BC₂¹⁶⁺ as an isosceles triangle with an apex of 40°: a lower bound from the local energy of a combination of Slater functions

An electron moves around these fixed nuclei, with positions (x, y, z) in bohr:
  1: charge 5 at (−0.233, 0, 0)
  2: charge 6 at (0.068, 0.109, 0)
  3: charge 6 at (0.068, −0.109, 0)
E is the ground-state energy. In atomic units, without the constant repulsion between the nuclei, H = −∇²/2 + V, where V is the sum over the nuclei of −(charge)/(distance from the nucleus). Write Δ for ∇².
A variational calculation with many Gaussians gives E ≈ −64.772 (computed). The task is to prove a lower bound without a basis set.

Terms that are alike share a coefficient, and are written as sums:
  Σ is over all the nuclei
  Σ_A is over nucleus 1
  Σ_B is over nuclei 2 and 3
  Σ_K is over the pair (2, 3), 0.22 apart
  Σ_L is over the pairs (1, 2) and (1, 3), 0.32 apart
  Σ_T is over the triple (1, 2, 3)
Inside a sum, a, b and d are the electron's distances from the first, second and third nucleus. So |∇a| = 1 and Δa = 2/a, and c = ∇a·∇b is the cosine of the angle between the directions to the two nuclei. Also r² = x² + y² + z².

For a positive function P, which may have cusps but no kink across a surface, the local energy of φ = P is
  W = Hφ/φ = V − ΔP/(2P).
For any state ψ, integration by parts gives ⟨ψ|H − W|ψ⟩ = ∫|∇ψ − ψ∇φ/φ|²/2 ≥ 0, so E ≥ inf W (Barta's inequality). If P is a linear combination of fixed functions, W ≥ a given bound is one linear constraint on the coefficients for each point, so the best bound comes from linear programs, and needs no integrals. Only a few constraints are active. Adding a multiple of f to P changes W at the rate ((V − W)f − Δf/2)/P. The sum of these rates, weighted by the active constraints' Lagrange multipliers, is the rate at which the best bound starts to change, so it gives the coefficient's sign. The exception is an f that outgrows P far away, as a negative coefficient would then make P negative. Limits are for ε → 0⁺. Where W diverges, the constraint is that its leading coefficient is not negative, and the rates are those of that coefficient. The rates use the printed coefficients. Multipliers and optimized values are only computed. The multipliers add up to 1, apart from those where W diverges, and negligible ones are left out. “Proved” means that P > 0 and W ≥ the bound were verified for all configurations by interval arithmetic on boxes, with 1/r as a coordinate far away, and with each pole bounded through its coefficient. Proved bounds are rounded down, and the gaps and their percentages come from the bounds and E as printed.

Far away, W tends to −k²/2 if P falls off as exp(−kr), so the bound can only approach E if k ≤ √(−2E) ≈ 11.4. Start with equal orbitals on all the nuclei, P = Σ(exp(−9.9a)). At a nucleus, W has a pole with coefficient 9.9/P minus the charge. For one nucleus of each kind:
  nucleus 1: P ≈ 1.084, coefficient 4.133
  nucleus 2: P ≈ 1.158, coefficient 2.549
No pole is negative, and E ≥ −93 is proved, which leaves a gap of 28 to the computed E. W is lowest at (−0.02, 0, 0), 0.14 from nuclei 2 and 3, which is constraint (1).

Each new term comes from a scan of simple ones, with exponents and constants sized from the variational calculation. Every candidate in turn is added, with all the coefficients roughly optimized, and is set aside if that fails or makes them very large. One of the rest is picked by how close its bound comes to the computed E, with a penalty for a long formula. The other candidates shown are sampled afterwards, favouring those that gain, but leaving out any that beat it or nearly tie. Pairs of the candidates shown are tried too, though some may be skipped. A pair is kept only if it looks clearly better than those tried that include the term picked and have no tiny coefficient. The search also tries dropping a term that it added earlier. These tries are reported only when they are adopted.

Round 1. About 80 candidates are tried for a term βf, including these:
  f = x exp(−9.9√(0.1 + r²))/(0.1 + r²), Δf = (−49.5x/((0.1 + r²)√(0.1 + r²)) − 10x/(0.1 + r²)² + 98.01r²x/(0.1 + r²)² + 49.5r²x/((0.1 + r²)²√(0.1 + r²)) + 8r²x/(0.1 + r²)³) exp(−9.9√(0.1 + r²)).
  f = Σ_K((a − b) exp(−9.9a) + (b − a) exp(−9.9b)), Δf = Σ_K((2/a − 19.8(a − b)/a − 2/b + 19.8(c − 1) + 98.01(a − b)) exp(−9.9a) + (−2/a + 2/b − 19.8(b − a)/b + 19.8(c − 1) + 98.01(b − a)) exp(−9.9b)).
  f = Σ_A(a exp(−9.9a)), Δf = Σ_A((2/a − 39.6 + 98.01a) exp(−9.9a)). It outgrows P far away, so β ≥ 0.
  f = Σ_T(exp(−3.3a − 3.3b − 3.3d)).
With all the coefficients optimized again:
  f | rate at (1) | best β | bound
  x exp(−9.9√(0.1 + r²))/(0.1 + r²) | −1.5 | no gain (meaning under about 1% of what is left to gain)
  Σ_K((a − b) exp(−9.9a) + (b − a) exp(−9.9b)) | 9.6 | 1.6 | −82.4
  Σ_A(a exp(−9.9a)) | 0.21 | no gain
  Σ_T(exp(−3.3a − 3.3b − 3.3d)) | 14 | 6.0 | −74.8
Keep Σ_T(exp(−3.3a − 3.3b − 3.3d)), so that P = Σ(exp(−9.9a)) + β Σ_T(exp(−3.3a − 3.3b − 3.3d)).
With β = 6, E ≥ −74.9 is proved, which leaves a gap of 10.
At the optimum, the active constraint is:
  (1) (0.115, 0.045, 0), 0.079 from nucleus 2: multiplier 1

Round 2. About 80 candidates are tried for a term γf, including these:
  f = Σ_L(b exp(−9.9a)), Δf = Σ_L((2/b − 19.8b/a + 98.01b − 19.8c) exp(−9.9a)). It outgrows P far away, so γ ≥ 0.
  f = Σ_A(exp(−9.9a)/(0.5 + a)), Δf = Σ_A((−19.8/(a(0.5 + a)) + 98.01/(0.5 + a) − 2/(a(0.5 + a)²) + 19.8/(0.5 + a)² + 2/(0.5 + a)³) exp(−9.9a)).
  f = z² exp(−9.9√(0.03 + r²))/(0.03 + r²), Δf = (2/(0.03 + r²) − 69.3z²/((0.03 + r²)√(0.03 + r²)) − 14z²/(0.03 + r²)² + 98.01r²z²/(0.03 + r²)² + 49.5r²z²/((0.03 + r²)²√(0.03 + r²)) + 8r²z²/(0.03 + r²)³) exp(−9.9√(0.03 + r²)).
  f = Σ_K(exp(−7.92a − 1.98b) + exp(−1.98a − 7.92b)), Δf = Σ_K((−15.84/a − 3.96/b + 3.9204(17 + 8c)) exp(−7.92a − 1.98b) + (−3.96/a − 15.84/b + 3.9204(17 + 8c)) exp(−1.98a − 7.92b)).
With all the coefficients optimized again:
  f | rate at (1) | best γ | bound
  Σ_L(b exp(−9.9a)) | −0.55 | no gain
  Σ_A(exp(−9.9a)/(0.5 + a)) | −2.0 | −0.23 | −74.4
  z² exp(−9.9√(0.03 + r²))/(0.03 + r²) | −1.7 | −1.1 | −72.9
  Σ_K(exp(−7.92a − 1.98b) + exp(−1.98a − 7.92b)) | 8.7 | 1.8 | −67.2
Keep Σ_K(exp(−7.92a − 1.98b) + exp(−1.98a − 7.92b)), so that P = Σ(exp(−9.9a)) + β Σ_T(exp(−3.3a − 3.3b − 3.3d)) + γ Σ_K(exp(−7.92a − 1.98b) + exp(−1.98a − 7.92b)).
With γ = 1.8 and β = 6, E ≥ −67.3 is proved, which leaves a gap of 2.5.
At the optimum, the active constraints are:
  (1) (−0.02, 0.16, 0), 0.10 from nucleus 2: multiplier 0.9
  (2) (0.17, 0, 0), 0.15 from nuclei 2 and 3: multiplier 0.1

Round 3. So far k = 9.9. Try other values in P = Σ(exp(−ka)) + β Σ_T(exp(−ka/3 − kb/3 − kd/3)) + γ Σ_K(exp(−0.8ka − 0.2kb) + exp(−0.2ka − 0.8kb)), with k/3 rounded up to two digits, optimizing the coefficients for each:
  k = 8.1: −81.67
  k = 9.1: −69.82
  k = 9.9: −67.20
  k = 10: −67.24
  k = 11: −70.81
So k stays at 9.9.

Round 4. About 80 candidates are tried for a term δf, including these:
  f = Σ_A(a exp(−15a)), Δf = Σ_A((2/a − 60 + 225a) exp(−15a)).
  f = Σ_L((a − b) exp(−9.9a)), Δf = Σ_L((2/a − 19.8(a − b)/a − 2/b + 19.8(c − 1) + 98.01(a − b)) exp(−9.9a)).
  f = Σ_L(exp(−4.95a − 4.95b)), Δf = Σ_L((−9.9/a − 9.9/b + 49.005(1 + c)) exp(−4.95a − 4.95b)).
  f = y² exp(−15√(0.03 + r²)), Δf = (2 + 225r²y²/(0.03 + r²) + 15r²y²/((0.03 + r²)√(0.03 + r²)) − 105y²/√(0.03 + r²)) exp(−15√(0.03 + r²)).
  f = Σ_L(exp(−1.98a − 7.92b)), Δf = Σ_L((−3.96/a − 15.84/b + 3.9204(17 + 8c)) exp(−1.98a − 7.92b)).
With all the coefficients optimized again:
  f | rates at (1), (2) | weighted sum | best δ | bound
  Σ_A(a exp(−15a)) | −0.12, −0.035 | −0.11 | −2.2 | −66.96
  Σ_L((a − b) exp(−9.9a)) | 0.78, −0.10 | 0.69 | 0.48 | −66.89
  Σ_L(exp(−4.95a − 4.95b)) | 0.81, −1.5 | 0.58 | 1.5 | −66.85
  y² exp(−15√(0.03 + r²)) | 0.034, −0.014 | 0.029 | 31 | −66.62
  Σ_L(exp(−1.98a − 7.92b)) | 2.6, −1.7 | 2.2 | 0.49 | −66.52
Keep Σ_L(exp(−1.98a − 7.92b)), so that P = Σ(exp(−9.9a)) + β Σ_T(exp(−3.3a − 3.3b − 3.3d)) + γ Σ_K(exp(−7.92a − 1.98b) + exp(−1.98a − 7.92b)) + δ Σ_L(exp(−1.98a − 7.92b)).
With δ = 0.5, γ = 2.8 and β = 7.3, E ≥ −66.54 is proved, which leaves a gap of 1.8.
At the optimum, the active constraints are:
  (1) (0.18, 0, 0), 0.16 from nuclei 2 and 3: multiplier 0.42
  (2) (0.02, 0.18, 0), 0.086 from nucleus 2: multiplier 0.31
  (3) (−0.17, 0.1, 0), 0.12 from nucleus 1: multiplier 0.27

Round 5. About 70 candidates are tried for a term ηf, including these:
  f = exp(−15√(0.03 + r²)), Δf = (225r²/(0.03 + r²) + 15r²/((0.03 + r²)√(0.03 + r²)) − 45/√(0.03 + r²)) exp(−15√(0.03 + r²)).
  f = Σ_L(exp(−7.92a − 1.98b)), Δf = Σ_L((−15.84/a − 3.96/b + 3.9204(17 + 8c)) exp(−7.92a − 1.98b)).
  f = Σ_L((a − b)² exp(−4.95a − 4.95b)), Δf = Σ_L((4(a − b)/a − 9.9(a − b)²/a − 4(a − b)/b − 9.9(a − b)²/b + 4(1 − c) + 49.005(1 + c)(a − b)²) exp(−4.95a − 4.95b)).
  f = Σ_B(exp(−30a)), Δf = Σ_B((900 − 60/a) exp(−30a)).
  f = Σ_K((a + b) exp(−4.95a − 4.95b)), Δf = Σ_K((2/a − 9.9(a + b)/a + 2/b − 9.9(a + b)/b − 19.8(1 + c) + 49.005(1 + c)(a + b)) exp(−4.95a − 4.95b)). It outgrows P far away, so η ≥ 0.
  f = Σ_A(a² exp(−30a)), Δf = Σ_A((6 − 180a + 900a²) exp(−30a)).
With all the coefficients optimized again:
  f | rates at (1), (2), (3) | weighted sum | best η | bound
  exp(−15√(0.03 + r²)) | −0.061, −0.23, −0.16 | −0.14 | −1.4 | −66.38
  Σ_L(exp(−7.92a − 1.98b)) | −0.81, −1.7, 6.6 | 0.91 | 0.58 | −66.30
  Σ_L((a − b)² exp(−4.95a − 4.95b)) | 0.00521, 0.107, −0.112 | 0.0051 | no gain
  Σ_B(exp(−30a)) | −2.1, −4.4, −0.18 | −2.3 | −0.053 | −66.40
  Σ_K((a + b) exp(−4.95a − 4.95b)) | 0.20, −0.050, −0.17 | 0.023 | no gain
  Σ_A(a² exp(−30a)) | −0.000079, −0.00081, 0.018 | 0.0046 | 36 | −66.45
Keep Σ_L(exp(−7.92a − 1.98b)), so that P = Σ(exp(−9.9a)) + β Σ_T(exp(−3.3a − 3.3b − 3.3d)) + γ Σ_K(exp(−7.92a − 1.98b) + exp(−1.98a − 7.92b)) + δ Σ_L(exp(−1.98a − 7.92b)) + η Σ_L(exp(−7.92a − 1.98b)).
With η = 0.6, δ = 1.6, γ = 4.9 and β = 8.6, E ≥ −66.33 is proved, which leaves a gap of 1.6.
At the optimum, the active constraints are:
  (1) (0.07, 0, 0.13), 0.17 from nuclei 2 and 3: multiplier 0.53
  (2) (0.07, 0.18, 0), 0.071 from nucleus 2: multiplier 0.28
  (3) (−0.16, 0.1, 0), 0.12 from nucleus 1: multiplier 0.19

Round 6. About 70 candidates are tried for a term ζf, including these:
  f = Σ_L(exp(−9.9a)/(0.5 + b)), Δf = Σ_L((−19.8/(a(0.5 + b)) + 98.01/(0.5 + b) − 2/(b(0.5 + b)²) + 19.8c/(0.5 + b)² + 2/(0.5 + b)³) exp(−9.9a)).
  f = Σ_K((a² − b²) exp(−15a) + (b² − a²) exp(−15b)), Δf = Σ_K((−90a + 30b²/a + 225a² − 225b² + 60bc) exp(−15a) + (30a²/b − 90b − 225a² + 60ac + 225b²) exp(−15b)).
  f = Σ_K((a² − b²) exp(−30a) + (b² − a²) exp(−30b)), Δf = Σ_K((−180a + 60b²/a + 900a² − 900b² + 120bc) exp(−30a) + (60a²/b − 180b − 900a² + 120ac + 900b²) exp(−30b)).
  f = y² exp(−9.9√(0.1 + r²))/(0.1 + r²), Δf = (2/(0.1 + r²) − 69.3y²/((0.1 + r²)√(0.1 + r²)) − 14y²/(0.1 + r²)² + 98.01r²y²/(0.1 + r²)² + 49.5r²y²/((0.1 + r²)²√(0.1 + r²)) + 8r²y²/(0.1 + r²)³) exp(−9.9√(0.1 + r²)).
  f = exp(−15√(0.1 + r²)), Δf = (225r²/(0.1 + r²) + 15r²/((0.1 + r²)√(0.1 + r²)) − 45/√(0.1 + r²)) exp(−15√(0.1 + r²)).
With all the coefficients optimized again:
  f | rates at (1), (2), (3) | weighted sum | best ζ | bound
  Σ_L(exp(−9.9a)/(0.5 + b)) | −1.14, −1.58, 5.20 | −0.059 | no gain
  Σ_K((a² − b²) exp(−15a) + (b² − a²) exp(−15b)) | 0.18, −0.88, 0.041 | −0.14 | −3.0 | −66.18
  Σ_K((a² − b²) exp(−30a) + (b² − a²) exp(−30b)) | 0.028, −0.20, 0.0058 | −0.040 | −0.84 | −66.28
  y² exp(−9.9√(0.1 + r²))/(0.1 + r²) | −0.070, 0.032, −0.0088 | −0.030 | −8.9 | −66.21
  exp(−15√(0.1 + r²)) | 0.030, −0.027, 0.0095 | 0.010 | 65 | −65.96
Keep exp(−15√(0.1 + r²)), so that P = Σ(exp(−9.9a)) + β Σ_T(exp(−3.3a − 3.3b − 3.3d)) + γ Σ_K(exp(−7.92a − 1.98b) + exp(−1.98a − 7.92b)) + δ Σ_L(exp(−1.98a − 7.92b)) + η Σ_L(exp(−7.92a − 1.98b)) + ζ exp(−15√(0.1 + r²)).
With ζ = 70, η = 1.5, δ = 2.6, γ = 5.6 and β = 4.4, E ≥ −66 is proved, which leaves a gap of 1.2.
At the optimum, the active constraints are:
  (1) (0.08, 0.09, 0.08), 0.083 from nucleus 2: multiplier 0.59
  (2) (−0.12, 0, 0.05), 0.12 from nucleus 1: multiplier 0.27
  (3) (0.09, 0.16, 0), 0.056 from nucleus 2: multiplier 0.11
  (4) (0.14, 0, 0.06), 0.14 from nuclei 2 and 3: multiplier 0.03

Round 7. About 70 candidates are tried for a term κf, including these:
  f = exp(−9.9√(0.03 + r²)), Δf = (98.01r²/(0.03 + r²) + 9.9r²/((0.03 + r²)√(0.03 + r²)) − 29.7/√(0.03 + r²)) exp(−9.9√(0.03 + r²)).
  f = Σ_K(exp(−9.9a − 4.95b) + exp(−4.95a − 9.9b)), Δf = Σ_K((−19.8/a − 9.9/b + 24.5025(5 + 4c)) exp(−9.9a − 4.95b) + (−9.9/a − 19.8/b + 24.5025(5 + 4c)) exp(−4.95a − 9.9b)).
  f = Σ_L(exp(−9.9b)/(0.5 + a)), Δf = Σ_L((−19.8/(b(0.5 + a)) + 98.01/(0.5 + a) − 2/(a(0.5 + a)²) + 19.8c/(0.5 + a)² + 2/(0.5 + a)³) exp(−9.9b)).
  f = Σ_K(ab exp(−4.95a − 4.95b)), Δf = Σ_K((2a/b + 2b/a − 9.9a(2 + c) − 9.9b(2 + c) + 2c + 49.005ab(1 + c)) exp(−4.95a − 4.95b)). It outgrows P far away, so κ ≥ 0.
  f = exp(−9.9√(0.1 + r²)), Δf = (98.01r²/(0.1 + r²) + 9.9r²/((0.1 + r²)√(0.1 + r²)) − 29.7/√(0.1 + r²)) exp(−9.9√(0.1 + r²)).
With all the coefficients optimized again:
  f | rates at (1), (2), (3), (4) | weighted sum | best κ | bound
  exp(−9.9√(0.03 + r²)) | −0.25, 0.40, −0.87, 0.060 | −0.13 | −1.7 | −65.83
  Σ_K(exp(−9.9a − 4.95b) + exp(−4.95a − 9.9b)) | 0.50, −0.83, −0.29, 0.89 | 0.066 | no gain
  Σ_L(exp(−9.9b)/(0.5 + a)) | 0.47, −0.97, 4.2, −1.7 | 0.43 | 33 | −65.61
  Σ_K(ab exp(−4.95a − 4.95b)) | −0.057, −0.0056, −0.12, −0.014 | −0.049 | no gain
  exp(−9.9√(0.1 + r²)) | −0.10, 0.047, −0.27, −0.0021 | −0.076 | −6.7 | −65.64
Keep Σ_L(exp(−9.9b)/(0.5 + a)), so that P = Σ(exp(−9.9a)) + β Σ_T(exp(−3.3a − 3.3b − 3.3d)) + γ Σ_K(exp(−7.92a − 1.98b) + exp(−1.98a − 7.92b)) + δ Σ_L(exp(−1.98a − 7.92b)) + η Σ_L(exp(−7.92a − 1.98b)) + ζ exp(−15√(0.1 + r²)) + κ Σ_L(exp(−9.9b)/(0.5 + a)).
With κ = 30, ζ = 3000, η = 65, δ = 44, γ = 158 and β = 10, E ≥ −65.64 is proved, which leaves a gap of 0.87.

In all, P = Σ(exp(−9.9a)) + 10 Σ_T(exp(−3.3a − 3.3b − 3.3d)) + 158 Σ_K(exp(−7.92a − 1.98b) + exp(−1.98a − 7.92b)) + 44 Σ_L(exp(−1.98a − 7.92b)) + 65 Σ_L(exp(−7.92a − 1.98b)) + 3000 exp(−15√(0.1 + r²)) + 30 Σ_L(exp(−9.9b)/(0.5 + a))
gives E ≥ −65.64. The gap is 1.3% of the binding energy, −E.